Testing the largest local energy for a cubic-plus-quartic potential on the line

(a) A particle on the line has H = −d²/dx² + V with V = x⁴/2 − |x|³/2 (ħ²/2m = 1). E₀ is its lowest energy among odd states. Writing ψ = xf(|x|) makes f a radial function in 3 dimensions, with ∇²f = f″ + 2f′/x and weight x². Below, x stands for |x|. Let φ > 0 stand for f and have −φ′/φ = W, where W = x/2 − 2x². Prove or refute the claim E₀ ≤ sup Hφ/φ.
(b) As in (a), with V = x⁴/2 − |x|³ and W = −3x²/2.
(c) As in (a), with V = x⁴/2 − 2|x|³ and W = −3x²/2 − 4x.

Bounds are rounded outwards (lower ones down, upper ones up). Gaps and percentages come from the rounded numbers as printed.

(a) The local energy is U = Hφ/φ = V + div W − W², where div W = W′ + 2W/x. Here
  div W = 3/2 − 8x and W² = 4x⁴ − 2x³ + x²/4
  U = −7x⁴/2 + 3x³/2 − x²/4 − 8x + 3/2
  3/2 − U = 7x⁴/2 − 3x³/2 + x²/4 + 8x = (7/2)x²(x − 3/14)² + 5x²/56 + 8x ≥ 0
so sup U ≤ 3/2 = 1.5. That would bound E₀ if φ were a trial state, but it is not normalizable.

The other half of Barta's inequality, E₀ ≥ inf U, holds for any other W too, and needs no decay. With W = ax, U = x⁴/2 − x³/2 − a²x² + 3a, and inf U is largest near a = 0.864. For W = 3x/4,
  div W = 9/4 and W² = 9x²/16
  U = x⁴/2 − x³/2 − 9x²/16 + 9/4
  U − 8/5 = x⁴/2 − x³/2 − 9x²/16 + 13/20 = x(x − 5/4)²(x/2 + 3/4) + (17/32)(x − 75/68)² + 163/43520 ≥ 0
so E₀ ≥ 8/5 = 1.6. That exceeds 3/2, so the claim is false.

Upper bound. The state f = e^(−a²x²/2) has ⟨xⁿ⁺²⟩/⟨xⁿ⟩ = (n + 3)/(2a²) and ⟨x⟩ = 2/(√π·a), and kinetic energy 3a²/2. So ⟨H⟩ = 3a²/2 + 15/(8a⁴) − 2/(√π·a³), which has a minimum near a = 1.05, and a = 1 gives E₀ ≤ 3/2 + 15/8 − 2/√π = 27/8 − 2/√π < 2.25.

So 1.60 ≤ E₀ ≤ 2.25, a gap of 29% of the height above the bottom of the well (2.22). Numerically (uncertified) E₀ ≈ 2.163. On the same scale the lower bound misses it by 25%, and the upper by 3.9%.

(b) Here
  div W = −6x and W² = 9x⁴/4
  U = −7x⁴/4 − x³ − 6x
  −U = 7x⁴/4 + x³ + 6x ≥ 0
so sup U ≤ 0. That would bound E₀ if φ were a trial state, but it is not normalizable.

With W = ax, U = x⁴/2 − x³ − a²x² + 3a, and inf U is largest near a = 0.536. For W = 8x/15,
  div W = 8/5 and W² = 64x²/225
  U = x⁴/2 − x³ − 64x²/225 + 8/5
  U − 19/500 = x⁴/2 − x³ − 64x²/225 + 781/500 = (x − 5/3)²(x²/2 + 2x/3 + 467/4950) + (5/11)(x − 761/450)² ≥ 0
so E₀ ≥ 19/500 > 0.03. That exceeds 0, so the claim is false.

Upper bound. The state f = e^(−a²x²/2) has ⟨xⁿ⁺²⟩/⟨xⁿ⟩ = (n + 3)/(2a²) and ⟨x⟩ = 2/(√π·a), and kinetic energy 3a²/2. So ⟨H⟩ = 3a²/2 + 15/(8a⁴) − 4/(√π·a³), which has a minimum near a = 0.889, and a = 5/6 gives E₀ ≤ 25/24 + 486/125 − 864/(125√π) < 1.03.

So 0.03 ≤ E₀ ≤ 1.03, a gap of 60% of the height above the bottom of the well (1.66). Numerically (uncertified) E₀ ≈ 0.821. On the same scale the lower bound misses it by 48%, and the upper by 13%.

(c) Here
  div W = −6x − 12 and W² = 9x⁴/4 + 12x³ + 16x²
  U = −7x⁴/4 − 14x³ − 16x² − 6x − 12
  −12 − U = 7x⁴/4 + 14x³ + 16x² + 6x ≥ 0
so sup U ≤ −12. That would bound E₀ if φ were a trial state, but it is not normalizable.

With W = bx² + ax, U = (1/2 − b²)x⁴ − (2ab + 2)x³ − a²x² + 4bx + 3a, and inf U is largest near a = −1.93 and b = 0.707. For W = 2x²/3 − 11x/6,
  div W = 8x/3 − 11/2 and W² = 4x⁴/9 − 22x³/9 + 121x²/36
  U = x⁴/18 + 4x³/9 − 121x²/36 + 8x/3 − 11/2
  U + 34/3 = x⁴/18 + 4x³/9 − 121x²/36 + 8x/3 + 35/6 = (x − 3)²(x²/18 + 7x/9 + 1/18) + (3/4)(x − 8/3)² ≥ 0
so E₀ ≥ −34/3 > −11.34. That exceeds −12, so the claim is false.

Upper bound. Take f = χ = x²⁵ e^(−9x), so that f′/χ = 25/x − 9. Averaging over the normalized χ², ⟨xⁿ⁺¹⟩/⟨xⁿ⟩ = (n + 53)/18, so ⟨1/x²⟩ = 27/221, ⟨1/x⟩ = 9/26, ⟨x³⟩ = 2915/108 and ⟨x⁴⟩ = 20405/243. Then
  kinetic = ⟨81 − 450/x + 625/x²⟩ = 81 − 2025/13 + 16875/221 = 27/17
  potential = ⟨x⁴/2 − 2x³⟩ = 20405/486 − 2915/54 = −2915/243
and E₀ ≤ 27/17 − 2915/243 = −42994/4131 < −10.40.

So −11.34 ≤ E₀ ≤ −10.40, a gap of 32% of the height above the bottom of the well (2.90). Numerically (uncertified) E₀ ≈ −10.600. On the same scale the lower bound misses it by 26%, and the upper by 6.9%.